Eight s and d bosons between the U(5) and O(6) limits: the lowest L = 2 level

In the interacting boson model of a nucleus, eight bosons occupy one s and five d states. With n_d the number of d bosons, d̃_m = (−1)^m d_(−m) and T_k = [d† × d̃] coupled to rank k,
H = 40 n_d − Q·Q + 2 T₃·T₃, Q = d†s + s†d̃,
in units of the quadrupole strength. Bound E, the lowest energy with angular momentum L = 2.

After allowing for any numerical error, bounds are rounded outwards (lower ones down, upper ones up), and gaps come from the printed numbers. In the pair matrices, diagonal elements are rounded down, and the others away from zero.

Q is a generator of O(6), and Q·Q = σ(σ + 4) − τ(τ + 3) in the labels of O(6) and O(5). Also T₃·T₃ = τ(τ + 3)/2 − L(L + 1)/10. So at L = 2, H = f − σ(σ + 4), with f = 40 n_d + 2 τ(τ + 3) − 1.2, and E is at least the sum of the parts' minima. This L allows τ = 1, 2, 4, 5, 7, … with n_d = τ, τ + 2, …, and f is least at n_d = 1, τ = 1. With σ ≤ 8, E ≥ 46.8 − 96 ≥ −49.20. The two parts both conserve τ, and together are tridiagonal in n_d, since σ(σ + 4) = 8·12 − P†P with P = d̃·d̃ − s². At τ = 1 the diagonal is (−7.2, 64.8, 152.8, 256.8) and the off-diagonal −(√588, √720, √396), with no eigenvalue below −15.00. Next, τ = 2 has none below 26.33, τ = 4 none below 127.63 and τ = 5 none below 187.09, nor do the remaining τ. So E ≥ −15.00, which is sharp up to rounding, as these matrices are all of H.

H is also a sum over 28 pairs, once one-body terms are shared among 7 partners. On the pair states (s², d²) of spin 0, (sd, d²) of spin 2 and d² of spin 4, the pair Hamiltonian, rounded so that its lowest eigenvalues can only fall, is [−1.4286, −4.4722; −4.4722, 6.3428], [3.2571, 0; 0, 15.1428] and 12.3428, with lowest eigenvalues ≥ −3.4674, 3.2571 and 12.3428. So E ≥ 28·(−3.4674) ≥ −97.09. Fixing ⟨L·L⟩ = 6 gives −54.26. That optimum is no state, since its unrounded moments give ⟨|d†s − s†d̃|²⟩ ≈ −5.3 and ⟨T₃·T₃⟩ ≈ −1.2.

Squares of one-body operators can't be negative, so they can be subtracted from H first, as can any multiple of L·L − 6, which vanishes in this sector. The best choice, rounded, is O₁†·O₁ + 1.357 (L·L − 6), with O₁ = −0.37 d†s + 1.77 s†d̃. The pair matrices become [−1.3334, −1.5434; −1.5434, 19.6962], [−1.4304, 0; 0, 20.3542] and −1.4438, with lowest eigenvalues ≥ −1.4461, −1.4304 and −1.4438. So E ≥ 28·(−1.4461) ≥ −40.50. Unrounded, the bound is −40.47. Reoptimized, it falls to −48.50 without the squares of rank 2, while any other one kind can be left out to these digits.

The lowest L = 2 states of the three symmetry limits, and diagonalization (95 states), give upper bounds. The relaxations' moments are uncertified.
source | bound on E | ⟨n_d⟩ | ⟨n_d²⟩ | ⟨Q·Q⟩ | ⟨T₃·T₃⟩
U(5) vibrator | ≤ −7.19 | 1.00 | 1.00 | 50.00 | 1.40
O(6) γ-soft rotor | ≤ 44.14 | 3.33 | 13.25 | 92.00 | 1.40
SU(3) rotor | ≤ 135.53 | 5.04 | 27.40 | 76.66 | 5.21
diagonalization | ≤ −14.99 | 1.20 | 1.81 | 65.65 | 1.40
with squares (40 ms) | ≥ −40.47 | 0.41 | 1.96 | 57.58 | 0.33
pairs and L·L (20 ms) | ≥ −54.26 | 0.70 | 5.57 | 79.71 | −1.19
So −15.00 ≤ E ≤ −14.99, with the lower bound from the tridiagonal matrices. Relative to the quadrupole energy 65.65, the gaps are 52% for the separate Casimirs, 60% for pairs with ⟨L·L⟩ fixed and 39% with squares. Those last two fix only the mean of L·L, and mixing 3/136 of the true L = 16 level into the L = 0 one meets that at the energy (3/136)·345.60 + (133/136)·(−48.38) ≈ −39.69, which no positivity condition could exclude.

Two lower bounds and the upper bound, for even L up to 8:
L | tridiagonal | with squares | E ≤
0 | −48.39 | −48.46 | −48.38
2 | −15.00 | −40.47 | −14.99
4 | 23.53 | −21.47 | 23.54
6 | 66.77 | 8.38 | 66.78
8 | 114.43 | 49.60 | 114.44
E(2) − E(0) lies between 33.38 and 33.40, and the ratio [E(4) − E(0)]/[E(2) − E(0)] between 2.15 and 2.16, which excludes a harmonic vibrator's 2 and a rigid rotor's 10/3.